Hydrogen in a spherical cavity: Temple and Lehmann bounds

In atomic units, H = −½∇² − 1/r acts in the 3D continuum region r < 8, with ψ = 0 at r = 8. Enclose E, the lowest level with ℓ = 2. Levels are counted within that sector.

Bounds, including intermediate ones, are rounded outwards (lower ones down, upper ones up). Gaps and percentages come from the printed numbers.

If E < ρ ≤ E₂, the second level, then (H − E)(H − ρ) ≥ 0. That gives Temple's E ≥ ⟨H⟩ − variance/(ρ − ⟨H⟩) whenever ⟨H⟩ < ρ. Removing the wall at r = 8 lowers every level, to the Coulomb level n = 2 + 2 = 4, so E₂ ≥ −1²/(2·4²) = −0.03125. A share 0.29 of the kinetic energy holds −1/r above its level n = 3, −(1/18)/0.29. The other 0.71 sees the empty cavity, whose second level exceeds 0.6462, so E₂ ≥ 0.71·0.6462 − (1/18)/0.29 ≥ 0.2672. The tangent 1/r ≤ (51/32)/r² + 8/51 turns the empty cavity's Bessel order 5/2 into 7/4. That function's second positive zero exceeds 8.073, so E₂ ≥ 8.073²/128 − 8/51 ≥ 0.3523. Rounding down, take ρ = 0.35.

Put r = 8x and write the radial function as r² f(x). On 0 < x < 1,
  Hf = [−x f″ − 6f′ − 16f]/(128x).
The measure is x⁶ dx, and f needs f(1) = 0. The first three basis functions are
  f₁ = 1 − x,  Hf₁ = −(5/64)/x + 1/8
  f₂ = x − x²,  Hf₂ = −(3/64)/x − 1/64 + (1/8)x
  f₃ = x² − x³,  Hf₃ = −7/64 + (1/16)x + (1/8)x²
i, j | ⟨fᵢ, fⱼ⟩ | ⟨fᵢ, Hfⱼ⟩ | ⟨Hfᵢ, Hfⱼ⟩
1, 1 | 1/252 | 1/2688 | 17/86016
1, 2 | 1/360 | 11/32256 | 41/172032
2, 2 | 1/495 | 3/8960 | 377/1290240
1, 3 | 1/495 | 7/23040 | 137/516096
2, 3 | 1/660 | 79/253440 | 71/215040
3, 3 | 1/858 | 19/63360 | 1/2640

Alone, f₁ has ⟨H⟩ = 3/32 ≈ 0.0938 and variance 0.04102. Subtracting 0.04102/0.2562 ≈ 0.1601 gives E ≥ −0.067.
The 2×2 secular equation 86016ε² − 53120ε + 2365 = 0 has roots 0.048300 and 0.56927 (rounded up), so E ≤ 0.048300. Lehmann's vector, which maximizes the Temple bound, is near
  f = 4f₁ − 3f₂ = 4 − 7x + 3x²,
  Hf = −(11/64)/x + 35/64 − (3/8)x,
with ⟨H⟩ = 693/13312 ≈ 0.05206 and variance 0.002093. Subtracting 0.002093/0.2979 ≈ 0.00703 gives E ≥ 0.04503.
The 3×3 secular equation 1835008ε³ − 3334144ε² + 1133440ε − 45331 = 0 has roots 0.046083, 0.38751 and 1.3834 (rounded up), so E ≤ 0.046083. Lehmann's vector is near
  f = 15f₁ − 20f₂ + 7f₃ = 15 − 35x + 27x² − 7x³,
  Hf = −(15/64)/x + 91/64 − (33/16)x + (7/8)x²,
with ⟨H⟩ = 48867/1053760 ≈ 0.0463739 and variance 1.194e-4. Subtracting 1.194e-4/0.3036 ≈ 0.0003933 gives E ≥ 0.045980.

More polynomials close the gap, which is given relative to Δ = E₂ − E ≈ 0.338:
functions | Ritz upper | Temple with Ritz's vector | Lehmann lower | gap/Δ | seconds
1 | 0.10 | −0.07 | −0.07 | 0.50 | 0.001
2 | 0.0483 | 0.0350 | 0.0452 | 0.0092 | 0.002
3 | 0.046083 | 0.045766 | 0.045990 | 2.8e-4 | 0.003
4 | 0.046058250 | 0.046058143 | 0.046058213 | 1.1e-7 | 0.004
6 | 0.046058247382 | 0.046058247168 | 0.046058247298 | 2.5e-10 | 0.006

The lower bound that each floor gives, with three functions (the last is min Hψ/ψ for a polynomial with one node):
floor | ρ | Lehmann
free atom | −0.03125 | no bound
shared kinetic energy | 0.2672 | 0.0459263
inverse-square tangent | 0.3523 | 0.0459924
local energy | 0.384 | 0.0460358
At ρ = 0.35, raising the lower bound from 0.045990 to 0.046058247298 closes 73% of the 3-function gap.

The sector's lowest level of H + gr² is concave in g, with slope ⟨r²⟩. Local-energy bounds put it above 0.0485050 at g = 0.0001, above 0.0436038 at g = −0.0001 and below 0.0460583 at g = 0. The two chords give 24.467 ≤ ⟨r²⟩ ≤ 24.545.